Self-gravitating matter in 2D: 13 fermions (7 up, 6 down)

In the 2D continuum, with ħ = G = m = 1, 13 fermions (7 up, 6 down) have H = Σ pᵢ²/2 − Σ 1/rᵢⱼ, with 78 pairs. Bound the lowest energy E at zero total momentum.

Final and intermediate bounds are rounded outwards (lower ones down, upper ones up). Gaps come from the printed bounds.

1. Pairs. Since Σ pᵢ² = Σ (pᵢ − pⱼ)²/13, H is 2/13 of a sum over pairs of −∇² − 13/(2r), whose lowest even and odd levels are −169/4 and −169/36. Ignoring the Pauli principle, E ≥ −12·(169/4) = −507.
The swaps of internal states sum to at least the total content (column − row) of the Young diagram with rows 7, 6, which is 21 + 9 = 30. So on average at least 54 pairs are odd in space, and E ≥ −(2/13)(24·(169/4) + 54·(169/36)) = −195.

2. Each particle as a nucleus. Following Lévy-Leblond, H = Σᵢ Σⱼ (pⱼ²/24 − 1/(2rᵢⱼ)) over j ≠ i. For each i the other 12 are independent fermions with levels −3/(2n²), where n = 1/2, 3/2, 5/2, … has 1, 3, 5, … orbitals.
For 13 choices of i they fill the shells as 2, 6, 4, and Σ 1/n² = 2/(1/4) + 6/(9/4) + 4/(25/4) = 848/75.
So E ≥ −(3/2)·(13·(848/75)) = −220.48.

3. A determinant. Fill the unit oscillator's orbitals, labelled by right and left circular quanta: (0,0) (1,0) (0,1) (2,0) (1,1) (0,2) (2,1) for spin up; (0,0) (1,0) (0,1) (2,0) (1,1) (0,2) for spin down. The pair distribution follows from the form factors ⟨a|e^(ik·r)|b⟩, quoted without e^(−x/2), where x = k²/2. Each mode contributes the Laguerre polynomial Lₙ(y) on the diagonal, and the squared modulus (m!/n!)y^(n−m)[Lₘ^(n−m)(y)]² between m < n quanta, with y = x/2.
The diagonal form factors sum to 13 − 19x/2 + 13x²/8 − x³/16, whose square is 169 − 247x + 265x²/2 − 65x³/2 + 245x⁴/64 − 13x⁵/64 + x⁶/256.
Exchange removes the sum of all squared moduli, 7 + 15x²/4 − x³/2 + 13x⁴/64 − x⁵/64 + x⁶/256 (spin up) and 6 + 4x² − x³ + x⁴/4 (spin down).
Halving the rest, Σ⟨e^(ik·rᵢⱼ)⟩ = (78 − 247x/2 + 499x²/8 − 31x³/2 + 27x⁴/16 − 3x⁵/32)e^(−x). By Fourier transformation, xʲe^(−x) adds to ⟨rˢ⟩ the Gaussian's value times (−s/2)(1 − s/2)…(j − 1 − s/2).
In Σ⟨1/rᵢⱼ⟩ the powers of x count as 1, 1/2, 3/4, 15/8, … times √(π/2), which gives (78 − 247/4 + 1497/32 − 465/16 + 2835/256 − 2835/1024)·√(π/2) ≥ 52.983.
No particle can lose a quantum, so the centre of mass is in its ground state, and the relative motion has the oscillator energy 19 + 12 = 31, half of it kinetic.
The best dilation gives E ≤ −52.983²/62 ≤ −45.27. Jensen's inequality with Σ⟨rᵢⱼ²⟩ = 403 would have given only −78³/(403·62) ≤ −18.99.

Result: −195 ≤ E ≤ −45.27. Relative to the trial state's total binding, 45.27, the gaps are 1020% (pairs), 331% (even and odd pairs) and 387% (Lévy-Leblond). As bosons in one Gaussian, the 13 would reach −(78·√(π/2))²/24 ≤ −398.19, so the Pauli principle costs at least 203.19.

Second case. With ħ = G = m = 1, 13 fermions with 4, 3, 3 and 3 in four internal states have H = Σ pᵢ²/2 − Σ 1/rᵢⱼ, with 78 pairs.

1. Pairs. Since Σ pᵢ² = Σ (pᵢ − pⱼ)²/13, H is 2/13 of a sum over pairs of −∇² − 13/(2r), whose lowest even and odd levels are −169/4 and −169/36. Ignoring the Pauli principle, E ≥ −12·(169/4) = −507.
The swaps of internal states sum to at least the total content (column − row) of the Young diagram with rows 4, 3, 3, 3, which is 6 + 0 − 3 − 6 = −3. So on average at least 75/2 pairs are odd in space, and E ≥ −(2/13)((81/2)(169/4) + (75/2)(169/36)) = −871/3 ≥ −290.4.

2. Each particle as a nucleus. Following Lévy-Leblond, H = Σᵢ Σⱼ (pⱼ²/24 − 1/(2rᵢⱼ)) over j ≠ i. For each i the other 12 are independent fermions with levels −3/(2n²), where n = 1/2, 3/2, 5/2, … has 1, 3, 5, … orbitals.
For 13 choices of i they fill the shells as 4, 8, and Σ 1/n² = 4/(1/4) + 8/(9/4) = 176/9.
So E ≥ −(3/2)·(13·(176/9)) = −1144/3 ≥ −381.4.

3. A determinant. Fill the unit oscillator's orbitals, labelled by right and left circular quanta: (0,0) (1,0) (0,1) (1,1) for one internal state; (0,0) (1,0) (0,1) for three internal states. The squared form factors between different orbitals are x/2 for (0,0)(1,0), (0,0)(0,1); x²/4 for (0,0)(1,1), (1,0)(0,1); x/2 − x²/2 + x³/8 for (1,0)(1,1), (0,1)(1,1).
The diagonal form factors sum to 13 − 5x + x²/4, whose square is 169 − 130x + 63x²/2 − 5x³/2 + x⁴/16.
Exchange removes the sum of all squared moduli, 4 + x² + x⁴/16 (one internal state) and 3 + x² (each of three internal states).
Halving the rest, Σ⟨e^(ik·rᵢⱼ)⟩ = (78 − 65x + 55x²/4 − 5x³/4)e^(−x).
In Σ⟨1/rᵢⱼ⟩ the powers of x count as 1, 1/2, 3/4, 15/8 times √(π/2), which gives (78 − 65/2 + 165/16 − 75/32)·√(π/2) ≥ 67.013.
No particle can lose a quantum, so the centre of mass is in its ground state, and the relative motion has the oscillator energy 10 + 12 = 22, half of it kinetic.
The best dilation gives E ≤ −67.013²/44 ≤ −102.0. Jensen's inequality with Σ⟨rᵢⱼ²⟩ = 286 would have given only −78³/(286·44) ≤ −37.7.

Result: −290.4 ≤ E ≤ −102.0. Relative to the trial state's total binding, 102.0, the gaps are 397% (pairs), 185% (even and odd pairs) and 274% (Lévy-Leblond). As bosons in one Gaussian, the 13 would reach −(78·√(π/2))²/24 ≤ −398.1, so the Pauli principle costs at least 107.7.

Third case. With ħ = G = m = 1, 13 fermions with 3, 2, 2, 2, 2 and 2 in six internal states have H = Σ pᵢ²/2 − Σ 1/rᵢⱼ, with 78 pairs.

1. Pairs. Since Σ pᵢ² = Σ (pᵢ − pⱼ)²/13, H is 2/13 of a sum over pairs of −∇² − 13/(2r), whose lowest even and odd levels are −169/4 and −169/36. Ignoring the Pauli principle, E ≥ −12·(169/4) = −507.
The swaps of internal states sum to at least the total content (column − row) of the Young diagram with rows 3, 2, 2, 2, 2, 2, which is 3 − 1 − 3 − 5 − 7 − 9 = −22. So on average at least 28 pairs are odd in space, and E ≥ −(2/13)(50·(169/4) + 28·(169/36)) = −3107/9 ≥ −345.3.

2. Each particle as a nucleus. Following Lévy-Leblond, H = Σᵢ Σⱼ (pⱼ²/24 − 1/(2rᵢⱼ)) over j ≠ i. For each i the other 12 are independent fermions with levels −3/(2n²), where n = 1/2, 3/2, 5/2, … has 1, 3, 5, … orbitals.
For 13 choices of i they fill the shells as 6, 6, and Σ 1/n² = 6/(1/4) + 6/(9/4) = 80/3.
So E ≥ −(3/2)·(13·(80/3)) = −520.

3. A determinant. Fill the unit oscillator's orbitals, labelled by right and left circular quanta: (0,0) (1,0) (0,1) for one internal state; (0,0) (1,0) for five internal states. The squared form factors between different orbitals are x/2 for (0,0)(1,0), (0,0)(0,1); x²/4 for (1,0)(0,1).
The diagonal form factors sum to 13 − 7x/2, whose square is 169 − 91x + 49x²/4.
Exchange removes the sum of all squared moduli, 3 + x² (one internal state) and 2 + x²/4 (each of five internal states).
Halving the rest, Σ⟨e^(ik·rᵢⱼ)⟩ = (78 − 91x/2 + 5x²)e^(−x).
In Σ⟨1/rᵢⱼ⟩ the powers of x count as 1, 1/2, 3/4 times √(π/2), which gives (78 − 91/4 + 15/4)·√(π/2) ≥ 73.945.
No particle can lose a quantum, so the centre of mass is in its ground state, and the relative motion has the oscillator energy 7 + 12 = 19, half of it kinetic.
The best dilation gives E ≤ −73.945²/38 ≤ −143.8. Jensen's inequality with Σ⟨rᵢⱼ²⟩ = 247 would have given only −78³/(247·38) ≤ −50.5.

Result: −345.3 ≤ E ≤ −143.8. Relative to the trial state's total binding, 143.8, the gaps are 253% (pairs), 140% (even and odd pairs) and 262% (Lévy-Leblond). As bosons in one Gaussian, the 13 would reach −(78·√(π/2))²/24 ≤ −398.1, so the Pauli principle costs at least 52.8.